Delsarte–Yudin bounds for 74 particles on the sphere S³ with the Gaussian core exp(−6r²)

N = 74 classical particles lie on the unit sphere in ℝ⁴, and r is the chord between two. The energy E sums exp(−6r²) over all 2701 pairs, and E₀ is its minimum.

Bounds are rounded outwards (lower ones down, upper ones up). Gaps come from the printed bounds, and shares of the gap are rounded so that they add up.

With t = x·y = 1 − r²/2, a pair has f(t) = exp(12t − 12). The zonal polynomials of S³ are P₁ = t, P₂ = (4t² − 1)/3, P₃ = 2t³ − t, P₄ = (16t⁴ − 12t² + 1)/5, P₅ = (16t⁵ − 16t³ + 3t)/3, P₆ = (64t⁶ − 80t⁴ + 24t² − 1)/7, … By the addition theorem, each structure factor S_k = 1 + (1/37) Σ_pairs P_k(t) is a sum of squares. For h = Σ c_k P_k,
E = 2738 c₀ − 37 h(1) + Σ_pairs (f − h) + 37 Σ_(k≥1) c_k S_k,
so E₀ ≥ 2738 c₀ − 37 h(1) if h ≤ f and c₁, c₂, … ≥ 0.

Where should h touch f? The uniform moments are ⟨t^j⟩ = 0, 1/4, 0, 1/8, 0, 5/64, 0, 7/128, 0, … If S₁ to S_m vanished, a particle's 73 partners would have Σ t^j = 74⟨t^j⟩ − 1 = −1, 35/2, −1, 33/4, −1, 153/32, −1, 195/64, −1, … up to j = m. Rule m, the Gauss or Radau quadrature for these sums, puts w partners at each root t of a polynomial. As f's derivatives are nonnegative, its Hermite interpolant there is an h ≤ f. Each has c_k ≥ 0, and proves E₀ ≥ 37 Σ w f. The last column is the rule's own 1 + Σ w P_(m+1)(t), which no real configuration can make negative. All entries are calculated from the unrounded t and w.
m | polynomial | t (w) | f(t) | lower bound | S_(m+1)
1 | 73t + 1 | −0.014 (73) | 5.213×10⁻⁶ | 0.01 | −23
2 | (t + 1)(48t − 11) | −1 (14.42), 0.229 (58.58) | 3.775×10⁻¹¹, 9.611×10⁻⁵ | 0.2 | −25
3 | 46t² + 2t − 11 | −0.511 (35.9), 0.468 (37.1) | 1.331×10⁻⁸, 0.001683 | 2.3 | −13
4 | (t + 1)(66t² − 18t − 11) | −1 (5.07), −0.294 (40), 0.567 (27.93) | 3.775×10⁻¹¹, 1.803×10⁻⁷, 0.005524 | 5.7 | −13
5 | 60t³ + 6t² − 28t − 1 | −0.718 (17.56), −0.036 (35.74), 0.653 (19.7) | 1.116×10⁻⁹, 4.011×10⁻⁶, 0.01561 | 11.38 | −7.8
6 | (t + 1)(432t³ − 102t² − 162t + 17) | −1 (2.29), −0.560 (23.11), 0.101 (31.75), 0.694 (15.85) | 3.775×10⁻¹¹, 7.446×10⁻⁹, 2.071×10⁻⁵, 0.02557 | 15.02 | −7.3
7 | 352t⁴ + 80t³ − 234t² − 30t + 17 | −0.823 (9.19), −0.357 (24.61), 0.227 (26.28), 0.725 (12.93) | 3.170×10⁻¹⁰, 8.506×10⁻⁸, 9.367×10⁻⁵, 0.03690 | 17.73 | −3.6
8 | (t + 1)(1360t⁴ − 64t³ − 816t² + 24t + 51) | −1 (1.11), −0.720 (12.76), −0.251 (23.96), 0.282 (23.33), 0.736 (11.85) | 3.775×10⁻¹¹, 1.088×10⁻⁹, 3.025×10⁻⁷, 0.0001815, 0.04198 | 18.565 | −1.0
9 | 304t⁵ + 240t⁴ − 208t³ − 144t² + 21t + 9 | −0.932 (2.66), −0.667 (13), −0.221 (23.07), 0.293 (22.59), 0.737 (11.69) | 8.500×10⁻¹¹, 2.063×10⁻⁹, 4.351×10⁻⁷, 0.0002063, 0.04276 | 18.663 | 6.0
At m = 10, the rule has a root outside (−1, 1). Rule 9 has S₁₁ = 4.9, S₁₂ = −4.3, S₁₃ = −0.14, S₁₄ = 1.5, S₁₅ = 0.49.

For an explicit h of degree 5, round the nodes to −0.7, −0.7, 0, 0, 0.7, 0.7 (doubled where h is tangent). Calculated unrounded and shown to 5 decimals (or to one digit where that would give 0), f's divided differences are
order 0: 1×10⁻⁹, 1×10⁻⁹, 0.00001, 0.00001, 0.02732, 0.02732
order 1: 2×10⁻⁸, 0.00001, 0.00007, 0.03903, 0.32788
order 2: 0.00001, 0.00009, 0.05564, 0.41266
order 3: 0.00011, 0.03968, 0.51002
order 4: 0.02826, 0.33595
order 5: 0.21978
h = 1×10⁻⁹ + (2×10⁻⁸)(t + 0.7) + 0.00001(t + 0.7)² + 0.00011(t + 0.7)²t + 0.02826(t + 0.7)²t² + 0.21978(t + 0.7)²t²(t − 0.7)
= 0.00001 + 0.00007t − 0.06136t² − 0.06801t³ + 0.18211t⁴ + 0.21978t⁵
= 0.00743 + 0.03475 P₁ + 0.05641 P₂ + 0.07588 P₃ + 0.05691 P₄ + 0.04121 P₅.
Here f − h = (t + 0.7)²t²(t − 0.7)² f⁽⁶⁾(ξ)/720 ≥ 0, h(1) = 0.27259 and E₀ ≥ 10.2.

Rule 9 violates S₁₂ ≥ 0. Linear programs go further, with h ≤ f proved in interval arithmetic.
degree | k > 9 held at S_k ≈ 0 | nearest shells t (w) with w ≥ 0.01, uncertified | lower bound | next S_k ≤ −0.002 (k ≤ 28) | seconds
12 | 12 | −0.193 (20.89), 0.297 (22.17), 0.738 (11.64) | 18.685 | S₁₃ = −3.6 | 0.06
13 | 12, 13 | −0.049 (10.2), 0.31 (20.59), 0.739 (11.54) | 18.721 | S₁₄ = −1.7 | 0.07
14 | 12, 13, 14 | 0.053 (8.7), 0.322 (18.75), 0.739 (11.48) | 18.739 | S₁₅ = −1.1 | 0.06
15 | 12, 13, 14, 15 | 0.144 (9.68), 0.338 (15.67), 0.739 (11.43) | 18.751 | S₁₉ = −0.80 | 0.06
28 | 12, 13, 14, 15, 19, 23, 24 | 0.168 (10.23), 0.344 (14.53), 0.739 (11.42) | 18.753 | – | 0.09

The best of 1000 numerical descents has, numerically, 24 kinds of site, with t from −1 to 0.790. Its verified energy gives 18.753 ≤ E₀ ≤ 19.236. Relative to the upper bound, the gap is 100% at degree 1, 99% at 2, 88% at 3, 70% at 4, 41% at 5, 22% at 6, 7.8% at 7, 3.5% at 8, 3.0% at 9, 2.9% at 12, 2.7% at 13, 2.6% at 14, 2.5% at 15 and 2.5% at 28.

Of the remaining gap of 0.483, Σ (f − h) supplies 27.1% (all shares are uncertified, and from unrounded values). Here the trial's pairs are assigned to the relaxed optimum's nearest shell in t, for the first 7 of 9:
r | partners, relaxed | partners, trial | share of gap
0.722 | 11.4 | 11.51 | 23.0%
1.145 | 14.5 | 14.76 | 3.1%
1.290 | 10.2 | 10.7 | 0.1%
1.543 | 11.6 | 9.3 | under 0.1%
1.640 | 11.8 | 9.97 | under 0.1%
1.681 | 0.79 | 4.54 | under 0.1%
1.816 | 1.06 | 2.7 | under 0.1%
The S_k supply 72.9%, with 16.0% from those that the next table leaves out. Forbidding P_k at degree 28 adds the last column to the relative gap. A 0 means zero within the solvers' tolerance.
k | c_k | relaxed S_k | trial S_k | share of gap | loss
1 | 0.0527 | 0 | 2.1×10⁻⁶ | under 0.1% | 97%
2 | 0.0931 | 0 | 0.0011 | 0.8% | 97%
7 | 0.0362 | 0 | 0.025 | 6.8% | 17%
8 | 0.0149 | 0 | 0.14 | 15.9% | 3.1%
9 | 0.00356 | 0 | 1.0 | 28.0% | 0.057%
10 | 0 | 7.5 | 5.4 | 0% | 0
11 | 0 | 0.25 | 0.49 | 0% | 0
12 | 0.00104 | 0 | 0.68 | 5.4% | 0.28%

No slack term can exceed the gap, so a ground state has S₁ ≤ 0.483/(37c₁) ≤ 0.25, or |Σx| ≤ 4.4.